Temple and Schur bounds for Fe₄ as a sulfide-bridged cubane

Sites 1, 2 are Fe³⁺ (s = 5/2); sites 3, 4 are Fe²⁺ (s = 2). H = Σ J Sᵢ·Sⱼ over 6 bonds (model values, cm⁻¹):
J = 280 on 2–4
J = 250 on 1–3, 1–4, 2–3
J = 220 on 1–2
J = 100 on 3–4
Bound E(S), the lowest energy of total spin S, and find the ground state's spin.

Bounds are rounded outwards (lower ones down, upper ones up), and the squared elements w and the terms of Schur's sum are rounded up. Errors and differences come from the printed numbers.

With S(…) summing spins, H is H₀ = 220 S₁·S₂ + 100 S₃·S₄ + 250 S(1,2)·S(3,4) plus V = 30 S₂·S₄. If S(1,2) and S(3,4) have spins a and b, H₀ has Kambe's levels ε = −15 a(a+1) − 75 b(b+1) + 125 S(S+1) − 2525. Also 30 S₂·S₄ ≥ −30×2×(5/2 + 1) = −210.

By Weyl, a sector's nth level is at least its nth ε − 210; ρ is this bound for n = 2. Its first Kambe state has ⟨H⟩ = η ≥ E, where each bond of V adds J × projection factors × the dot product of the groups it joins. V's squared elements w to other states follow from 6j symbols, and only nonzero ones are listed. Temple gives E ≥ η − Σw/(ρ − η) if η < ρ. The Schur complement gives E ≥ L if L < ρ and Σ w/(ε − 210 − L) ≤ η − L.

S = 0, 5 multiplets: (a, b) = (4, 4) at ε = −4325, (3, 3) at −3605, (2, 2) at −3065, (1, 1) at −2705, …
  η = −4325 + 30×(1/2)×(1/2)×(−20) = −4475, and ρ = −3815.
  To (3, 3) at −3605: w = 30²×20/7 < 2572
  Temple: E ≥ −4475 − 2572/660 ≥ −4478.90.
  Schur: L = −4478.88 works, as 2572/663.88 ≤ 3.875 ≤ 3.88.

S = 1, 13 multiplets: (a, b) = (5, 4) at ε = −4225, (4, 4) at −4075, (3, 4) at −3955, (4, 3) at −3475, …
  η = −4225 + 30×(1/2)×(1/2)×(−24) = −4405, and ρ = −4285.
  To (4, 4) at −4075: w = 30²×11/36 = 275
  To (4, 3) at −3475: w = 30²×55/36 = 1375
  Temple: E ≥ −4405 − 1650/120 ≥ −4418.75.
  Schur: L = −4409.12 works, as 275/124.12 + 1375/724.12 ≤ 2.216 + 1.899 = 4.115 ≤ 4.12.

Diagonalization certifies −4478.3022 ≤ E(0) ≤ −4478.3021. Errors from that upper end, relative to η − E ≈ −4475 + 4478.3021 = 3.3021, with Schur and Ritz keeping the lowest Kambe states exactly:
  Weyl: ≥ −4535 (1717%)
  Temple: ≥ −4478.90 (18%)
  1 state: ≥ −4478.88 (18%), ≤ −4475 (100%)
  2 states: ≥ −4478.3048 (0.082%), ≤ −4478.282 (0.61%)
  3 states: ≥ −4478.3022 (<0.01%), ≤ −4478.3020 (<0.01%)
Second-order perturbation theory, −4475 − 2572/720 ≈ −4478.57, is too low by 8.1% of η − E.

For other spins Weyl gives E(2) ≥ −3935 from (5, 4), E(3) ≥ −3185 from (5, 4), E(4) ≥ −2185 from (5, 4), and no less for the rest. So S = 0 is lowest, by between −4409.12 + 4478.3021 = 69.1821 and −4405 + 4478.3022 = 73.3022 cm⁻¹.